Ground-state bootstrap of coupled anharmonic modes

On the whole of ℝ³, with ħ = 1, H = ½(p_x² + p_y² + p_z²) + V and
  V = 2x² + x⁴ + 0.1y⁴ + z² + 0.25z⁴ − 0.5x²yz + 0.1y²z².
Bound the ground energy E₀ on both sides.

Bounds, including derived ones, are rounded outwards (lower ones down, upper ones up). Widths, growth factors and percentages come from the printed numbers, and keep two significant digits.

The ground state is invariant under x → −x and (y, z) → (−y, −z). The partial derivatives of V are
  V_x = 4x³ − xyz + 4x
  V_y = −0.5x²z + 0.4y³ + 0.2yz²
  V_z = −0.5x²y + 0.2y²z + z³ + 2z
Stationarity, ⟨[H, O]⟩ = 0, gives
  O = xp_x: ⟨p_x²⟩ = 4⟨x⁴⟩ − ⟨x²yz⟩ + 4⟨x²⟩
  O = yp_y: ⟨p_y²⟩ = −0.5⟨x²yz⟩ + 0.4⟨y⁴⟩ + 0.2⟨y²z²⟩
  O = zp_z: ⟨p_z²⟩ = −0.5⟨x²yz⟩ + 0.2⟨y²z²⟩ + ⟨z⁴⟩ + 2⟨z²⟩
  O = yp_z − zp_y: −0.5⟨x²y²⟩ + 0.5⟨x²z²⟩ − 0.2⟨y³z⟩ + 0.8⟨yz³⟩ + 2⟨yz⟩ = 0
So E₀ = ⟨ε⟩, with ε = 3x⁴ − 1.5x²yz + 0.3y⁴ + 0.3y²z² + 0.75z⁴ + 4x² + 2z².

Every state has ⟨O†O⟩ ≥ 0, and the ground state also has ⟨O†[H, O]⟩ ≥ 0, as O cannot lower its energy. For O = ∂_x + W, with a polynomial W, these are ⟨P⟩ ≥ 0 and ⟨N⟩ ≥ 0, where
  P = xV_x + W² − W_x, N = ½V_xx − 2WV_x + 0.5|∇W|², and likewise in the other variables.

From below:
  O = ∂_x + 2.2x: P₁ = 4x⁴ − x²yz + 8.84x² − 2.2
  O = ∂_y + 0.6y − 0.1z: P₂ = −0.5x²yz + 0.4y⁴ + 0.2y²z² + 0.36y² − 0.12yz + 0.01z² − 0.6
  O = ∂_z − 0.1y + 1.5z: P₃ = −0.5x²yz + 0.2y²z² + z⁴ + 0.01y² − 0.3yz + 4.25z² − 1.5
  ε − 0.5P₁ − 0.5P₂ − 0.5P₃ = x⁴ − 0.5x²yz + 0.1y⁴ + 0.1y²z² + 0.25z⁴ − 0.42x² − 0.185y² + 0.21yz − 0.13z² + 2.15
This equals 1.95 + vᵀGv, where the positive pivots of G's Gaussian elimination show that it is a sum of squares:
  v = (z², yz, y², x², 1), G = [0.25, 0, −0.03, 0, −0.065; 0, 0.16, 0, −0.25, 0.105; −0.03, 0, 0.1, 0, −0.0925; 0, −0.25, 0, 1, −0.21; −0.065, 0.105, −0.0925, −0.21, 0.2], pivots ≈ 0.25, 0.16, 0.096, 0.61, 0.0064
Hence E₀ ≥ 1.95.

From above:
  O = ∂_x + 2.7x: N₄ = −21.6x⁴ + 5.4x²yz − 15.6x² − 0.5yz + 5.645
  O = ∂_y + 1.2y: N₅ = 1.2x²yz − 0.96y⁴ − 0.48y²z² + 0.6y² + 0.1z² + 0.72
  O = ∂_z + 1.8z: N₆ = 1.8x²yz − 0.72y²z² − 3.6z⁴ + 0.1y² − 5.7z² + 2.62
  −ε − 0.22N₄ − 0.43N₅ − 0.3N₆ = 1.752x⁴ − 0.744x²yz + 0.1128y⁴ + 0.1224y²z² + 0.33z⁴ − 0.568x² − 0.288y² + 0.11yz − 0.333z² − 2.3375
This equals −2.65 + vᵀGv:
  v = (z², yz, y², x², 1), G = [0.33, 0, 0.02, 0, −0.1665; 0, 0.0824, 0, −0.372, 0.055; 0.02, 0, 0.1128, 0, −0.144; 0, −0.372, 0, 1.752, −0.284; −0.1665, 0.055, −0.144, −0.284, 0.3125], pivots ≈ 0.33, 0.082, 0.11, 0.073, 0.014
Hence E₀ ≤ 2.65.

Give weight 1 to x, y and z and weight 2 to each momentum. Both conditions, for all O up to a total weight, and stationarity, for products of two such O, form a semidefinite program in the moments. Its least and greatest ⟨H⟩ bound E₀, and its duals are checked exactly. The width between the bounds is relative to the zero-point energy, E₀ − min V ≈ 2.25.

constraints | free moments | lower | upper | width | seconds
⟨V⟩ with position moments only | 13 | −0.0001 | none | — | 0.03
weight 2, without ⟨O†[H, O]⟩ ≥ 0 | 12 | 2.02 | none | — | 0.04
weight 2 (13 operators) | 12 | 2.02 | 2.61 | 0.26 | 0.06
weight 3 (32 operators) | 32 | 2.2499 | 2.268 | 0.0080 | 0.1
weight 4 (71 operators) | 65 | 2.2511908 | 2.25140 | 9.3×10⁻⁵ | 0.8
weight 5 (140 operators) | 129 | 2.25119657 | 2.25119684 | 1.2×10⁻⁷ | 6

Trial states give E₀ ≤ 2.2525 (Hartree product) and E₀ ≤ 2.25119660 (24 oscillator states a variable). The bootstrap's upper bound passes the first at weight 4.

With constraints left out at weight 4, each bound's distance from the opposite end of the best interval, [2.25119657, 2.25119660], grows by the factor in brackets:

restriction | lower | upper
no product of two momenta | 2.251149 (×8.2) | 2.25141 (×1.0)
⟨O†O⟩ only without momenta | 2.07 (×31000) | 2.276 (×120)
⟨O†[H, O]⟩ ≥ 0 only to weight 3, stationarity kept | 2.2499 (×220) | 2.268 (×83)
⟨O†O⟩ only to weight 3 | 2.2500 (×210) | 2.2553 (×20)
no O of weight 4 acts on y | 2.25037 (×140) | 2.262 (×53)

The same constraints bound other means. The further columns are uncertified.

mean of | certified at weight 4 | a loose optimum at weight 2, without ⟨O†[H, O]⟩ ≥ 0 | Hartree product state
x² | [0.20012, 0.20018] | 0.23 | 0.20
y² | [0.6000, 0.6016] | 0.84 | 0.60
z² | [0.29157, 0.29163] | 0.32 | 0.29
x²y² | [0.12029, 0.12073] | 0.19 | 0.12
yz | [0.01320, 0.01331] | 0.028 | 0 within 10⁻⁴
x²z² | [0.05846, 0.05851] | 0.074 | 0.058
x⁴ | [0.11454, 0.11462] | 0.068 | 0.11
p_x² | [1.25457, 1.25469] | 1.10 | 1.26

O = y + 0.04z + 0.01x²z − 0.04y³ has zero mean, ⟨O[H, O]⟩ ≤ 0.436 and ⟨O²⟩ ≥ 0.5269, so E₁ − E₀ ≤ 0.828 (diagonalization gives 0.824). The variance of x is at least 0.2, so the dipole sum rule makes its polarizability at least 4 × 0.2² ≥ 0.160. A Gaussian with variances 0.2, 0.58 and 0.29 gives E₀ ≤ 2.2624, above the best upper bound by 0.50% of the zero-point energy.